Counting the bound states of the well r²e^(−r) + e^(−2r)

In the continuum in three dimensions, H = −∇² + V(r) (ħ = 1, mass ½), with V(r) = −15(r²e^(−r) + e^(−2r)). For E = 0, −2 and −5, limit the number N(ℓ) of levels below E with angular momentum ℓ, and the total Σ(2ℓ + 1)N(ℓ).

Limits and their constants are rounded outwards to the digits shown (lower ones down, upper ones up), before being turned into whole counts. The tables' limits and the percentages come from the printed numbers.

In t = ln r, N(ℓ) counts the levels of −d²/dt² − q below −λ², where λ = ℓ + ½ and q = r²(E − V). At E = 0, q = 15r²(r² + e^(−r))e^(−r), which peaks at r ≈ 4.0. As q ≤ 70.42 ≤ 8.5², only ℓ ≤ 7 can count (Hardy). Each nodal interval needs its own share of ∫q₊^p dt, where q₊ = max(q, 0) (Bargmann for p = 1, otherwise Glaser–Martin–Grosse–Thirring):
∫q₊ dt = 375/4 = 93.75, times 1/2, gives N ≤ 46.88/λ
∫q₊² dt = 15583225/3456 ≈ 4509.0, times 3/16, gives N ≤ 845.5/λ³
∫q₊⁴ dt ≈ 1.5626×10⁷, times 945/8192, gives N ≤ 1803000/λ⁷
Solvable wells in t, with y ∝ r^b, give both limits. Pöschl and Teller's c + Ay/(1 + y)² has ⌈(√(A + b²/4) − 2√(λ² − c))/b − ½⌉ levels. A negative count means none. Interval arithmetic proves:
(a) Aimed at ℓ = 5, y = (r/3.8)² allows q ≥ −52.98 + 480y/(1 + y)², so N ≥ ⌈10.465 − √(λ² + 52.98)⌉.
(b) Aimed at ℓ = 0, y = (r/3.5)³ allows q ≥ −4.63 + 272y/(1 + y)², so N ≥ ⌈5.020 − 2√(λ² + 4.63)/3⌉.
(c) Aimed at ℓ = 5, y = (r/3.9)³ allows q ≤ 6.48 + 260y/(1 + y)², so N ≤ ⌈4.899 − 2√(λ² − 6.48)/3⌉ for λ² > 6.48.
(d) Aimed at ℓ = 0, y = (r/3.5)^(5/2) allows q ≤ 0.2 + 308y/(1 + y)², so N ≤ ⌈6.538 − 4√(λ² − 0.2)/5⌉.
The table has the three integral limits that depend on λ, which are to be rounded down, and the lettered ones, which are to be rounded up. Then come the range that all the limits prove, and the true N from a validated node count.
ℓ | p=1 | p=2 | p=4 | (a) | (b) | (c) | (d) | proved | N
0 | 93.8 | 6770 | 231000000 | 3.16 | 3.54 | none | 6.36 | 4–7 | 5
1 | 31.3 | 251 | 106000 | 3.03 | 3.27 | none | 5.40 | 4–6 | 5
2 | 18.8 | 54.2 | 2960 | 2.76 | 2.82 | none | 4.58 | 3–5 | 4
3 | 13.4 | 19.8 | 281 | 2.38 | 2.28 | 3.30 | 3.77 | 3–4 | 3
4 | 10.5 | 9.28 | 48.3 | 1.90 | 1.69 | 2.43 | 2.96 | 2–3 | 3
5 | 8.53 | 5.09 | 11.9 | 1.34 | 1.08 | 1.65 | 2.16 | 2 | 2
6 | 7.22 | 3.08 | 3.68 | 0.70 | 0.45 | 0.92 | 1.36 | 1 | 1
7 | 6.26 | 2.01 | 1.36 | 0.01 | −0.19 | 0.20 | 0.55 | 1 | 1
The total, 138, is bracketed by 4 + 12 + 15 + 21 + 18 + 22 + 13 + 15 = 120 and 7 + 18 + 25 + 28 + 27 + 22 + 13 + 15 = 155. For ℓ ≤ 7, Bargmann alone allows 726, and all the integrals 557. Numerically, as λ rises from ½, N drops at λ ≈ 1.568, 3.173, 4.747, 6.256 and 7.706. These have Σλ ≈ 23.450 and Σλ³ ≈ 845.22, which are 50% and 99.97% of their Lieb–Thirring limits, 46.88 and 845.5.

At E = −2, q = −2r² + 15r⁴e^(−r) + 15r²e^(−2r), which peaks at r ≈ 3.3 and vanishes at 5.38. As q ≤ 44.06 ≤ 7.5², only ℓ ≤ 6 can count. The integrals are about 45.394, 1375.4 and 1886300, so N ≤ 22.70/λ, 257.9/λ³ and 217600/λ⁷.
Morse's c + A(2y − y²) has ⌈(√A − √(λ² − c))/|b| − ½⌉ levels.
(a) Aimed at ℓ = 4, y = r/3.3 allows q ≥ −76.74 + 120(2y − y²), so N ≥ ⌈10.454 − √(λ² + 76.74)⌉.
(b) Aimed at ℓ = 0, y = (r/3.7)² allows q ≥ −0.08 + 36(2y − y²), so N ≥ ⌈2.500 − √(λ² + 0.08)/2⌉.
(c) Aimed at ℓ = 4, y = (r/3.2)⁴ allows q ≤ 9.15 + 144y/(1 + y)², so N ≤ ⌈2.542 − √(λ² − 9.15)/2⌉ for λ² > 9.15.
(d) Aimed at ℓ = 0, y = (r/3.2)^(5/2) allows q ≤ 0.23 + 176y/(1 + y)², so N ≤ ⌈4.831 − 4√(λ² − 0.23)/5⌉.
ℓ | p=1 | p=2 | p=4 | (a) | (b) | (c) | (d) | proved | N
0 | 45.4 | 2070 | 27900000 | 1.67 | 2.21 | none | 4.72 | 3–5 | 3
1 | 15.2 | 76.5 | 12800 | 1.56 | 1.73 | none | 3.70 | 2–4 | 3
2 | 9.08 | 16.6 | 357 | 1.34 | 1.24 | none | 2.87 | 2–3 | 2
3 | 6.49 | 6.02 | 33.9 | 1.02 | 0.74 | 1.67 | 2.06 | 2 | 2
4 | 5.05 | 2.84 | 5.83 | 0.60 | 0.24 | 0.88 | 1.26 | 1 | 1
5 | 4.13 | 1.56 | 1.43 | 0.11 | −0.26 | 0.25 | 0.45 | 1 | 1
6 | 3.50 | 0.94 | 0.45 | −0.46 | −0.76 | −0.33 | −0.35 | 0 | 0
The total, 56, is bracketed by 3 + 6 + 10 + 14 + 9 + 11 = 53 and 5 + 12 + 15 + 14 + 9 + 11 = 66.

At E = −5, q = 5r²(−1 + 3r²e^(−r) + 3e^(−2r)), which peaks at r ≈ 2.6 and vanishes at 3.74. As q ≤ 17.69 ≤ 4.5², only ℓ ≤ 3 can count. The integrals are about 15.038, 177.59 and 38972, so N ≤ 7.519/λ, 33.30/λ³ and 4496/λ⁷.
(a) Aimed at ℓ = 2, y = (r/2.6)^(3/2) allows q ≥ −15.96 + 33(2y − y²), so N ≥ ⌈3.329 − 2√(λ² + 15.96)/3⌉.
(b) Aimed at ℓ = 0, y = (r/2.7)^(5/2) allows q ≥ −0.18 + 17(2y − y²), so N ≥ ⌈1.149 − 2√(λ² + 0.18)/5⌉.
(c) Aimed at ℓ = 2, y = (r/2.5)⁴ allows q ≤ 1.16 + 68y/(1 + y)², so N ≤ ⌈1.622 − √(λ² − 1.16)/2⌉ for λ² > 1.16.
(d) Aimed at ℓ = 0, y = (r/2.3)³ allows q ≤ 0.22 + 76y/(1 + y)², so N ≤ ⌈2.449 − 2√(λ² − 0.22)/3⌉.
ℓ | p=1 | p=2 | p=4 | (a) | (b) | (c) | (d) | proved | N
0 | 15.1 | 267 | 576000 | 0.64 | 0.88 | none | 2.34 | 1–3 | 2
1 | 5.02 | 9.87 | 264 | 0.48 | 0.52 | 1.10 | 1.50 | 1–2 | 1
2 | 3.01 | 2.14 | 7.37 | 0.18 | 0.13 | 0.50 | 0.82 | 1 | 1
3 | 2.15 | 0.78 | 0.70 | −0.22 | −0.27 | −0.04 | 0.14 | 0 | 0
The total, 10, is bracketed by 1 + 3 + 5 = 9 and 3 + 6 + 5 = 14.